Freezing one spin at a time: a lower bound for a C₁₂H₁₂ dication with one square in the Hubbard model

The neutral parent is C₁₂H₁₂, with the SMILES C=CC=CC1=CC(C=CC=C)=C1. Its 12 carbons, numbered in that order, have one π orbital each, and the 12 bonds are 1–2–…–11, 5–12 and 7–12. The Hamiltonian is H = −t Σ hᵢⱼ + U Σ nᵢ↑nᵢ↓, where hᵢⱼ = Σσ (c†ᵢσ cⱼσ + h.c.) hops along a bond. Here t = 1 and U = 1, so energies are in units of t.

We bound E₀, the lowest energy of this finite lattice model with 10 π electrons, from below using only 12×12 matrices.

Bounds are rounded outwards (lower ones down, upper ones up), unless marked “about”. Gaps and percentages come from the printed numbers.

The Hückel levels are ±2.307, ±1.732, ±1.536, ±1, ±0.565 and 0 (twice), so 10 free electrons close a shell below a gap of 0.565. Minimizing the one-body part and the interaction separately gives about −14.28. From above, the best determinant found gives −12.1199 and a Lanczos vector of spin 0 over 627,264 determinants gives E₀ ≤ −12.3241, a correlation energy of 0.2042.

Every multiplet has a state with five electrons of each spin. Write H = H↑ + H↓, where H↑ has the up spins' one-body terms and half of the interaction. The down electrons don't move in H↑ (a Falicov–Kimball model), so its minimum is found by freezing them on five atoms, raising those by 0.5, and filling the lowest five levels. H↓ has the same minimum. There are 792 patterns, in 296 symmetry classes, and all were bounded in interval arithmetic in 0.03 s. These are the lowest eight and the highest two. A bond is cut if just one of its ends holds a frozen electron.

frozen on | equivalent patterns | bonds cut | moving electrons there | energy ≥
{1, 3, 6, 11, 12} | 2 | 8 | 1.35 | −6.3675
{1, 3, 5, 6, 12} | 2 | 6 | 1.40 | −6.3552
{1, 3, 6, 9, 12} | 2 | 9 | 1.40 | −6.3550
{1, 5, 6, 11, 12} | 2 | 5 | 1.42 | −6.3483
{1, 3, 6, 7, 12} | 2 | 6 | 1.45 | −6.3439
{1, 6, 7, 9, 12} | 2 | 6 | 1.46 | −6.3386
{1, 5, 6, 9, 12} | 2 | 6 | 1.47 | −6.3366
{1, 3, 6, 8, 12} | 2 | 9 | 1.39 | −6.3366
{1, 2, 4, 8, 9} | 2 | 5 | 2.05 | −6.0398
{1, 2, 4, 10, 11} | 2 | 4 | 2.05 | −6.0388

With {1, 3, 6, 11, 12} frozen, the filled levels are −2.145, −1.642, −1.343, −0.895 and −0.343, and the next is 0.237. Before rounding, the filled levels add up to the table's first energy, so E₀ ≥ 2×(−6.3675) = −12.7350. That closes 79% of the distance from −14.28 to the upper bound and leaves 201% of the correlation energy.

Nothing yet makes the frozen and the moving electrons share one density, as the two spins do at Sᶻ = 0 in any multiplet. Adding Σ wᵢ(nᵢ↑ − nᵢ↓) to H↑ and subtracting it from H↓ leaves H unchanged, and keeps the halves mirror images. A moving electron now pays wᵢ and a frozen one −wᵢ. The table gives mean densities per spin and atom for the pattern above, each rounded on its own, and tuned values of w, with w₁ = 0.

equivalent atoms | frozen | moving | trial state | w
1, 11 | 1 | 0.29 | 0.43 | 0
2, 10 | 0 | 0.58 | 0.49 | 0.04
3, 9 | 1/2 | 0.39 | 0.42 | 0
4, 8 | 0 | 0.55 | 0.48 | 0.04
5, 7 | 0 | 0.47 | 0.41 | 0.01
6, 12 | 1 | 0.22 | 0.26 | −0.08

lowest patterns now | bonds cut | filled levels' sum ≥ | Σw over the pattern | energy ≥
{1, 3, 6, 8, 10} | 9 | −6.1972 | 0 | −6.1972
{2, 4, 6, 8, 10} | 10 | −6.1161 | 0.08 | −6.1961
{1, 3, 5, 8, 10} | 10 | −6.1053 | 0.09 | −6.1953
{1, 4, 6, 8, 10} | 9 | −6.1541 | 0.04 | −6.1941
{1, 5, 7, 8, 10} | 9 | −6.0939 | 0.1 | −6.1939
{2, 4, 5, 7, 10} | 10 | −6.0536 | 0.14 | −6.1936

So E₀ ≥ 2×(−6.1972) = −12.3944, and the gap shrinks by 83%, to 34% of the correlation energy. For other U and electron numbers N the same steps give:

U | N | a lowest pattern at w = 0 | bonds cut | E₀ ≥ | with tuned w | E₀ ≤ (determinant)
−4 | 10 | {1, 3, 5, 7, 10} | 11 | −27.376 | −27.208 | −25.099
0.5 | 10 | {1, 3, 6, 11, 12} | 8 | −13.458 | −13.274 | −13.197
2 | 10 | {1, 3, 6, 11, 12} | 8 | −11.538 | −11.002 | −9.982
4 | 10 | {1, 3, 4, 6, 12} | 7 | −9.867 | −9.319 | −7.103
8 | 10 | {1, 3, 4, 6, 12} | 7 | −8.249 | −7.802 | −4.925
16 | 10 | {1, 2, 3, 4, 11} | 2 | −7.574 | −7.027 | −4.286
1 | 8 | {1, 6, 11, 12} | 6 | −12.374 | −11.979 | −11.745
1 | 12 | {1, 3, 5, 7, 9, 11} | 12 | −12.050 | −12.050 | −11.479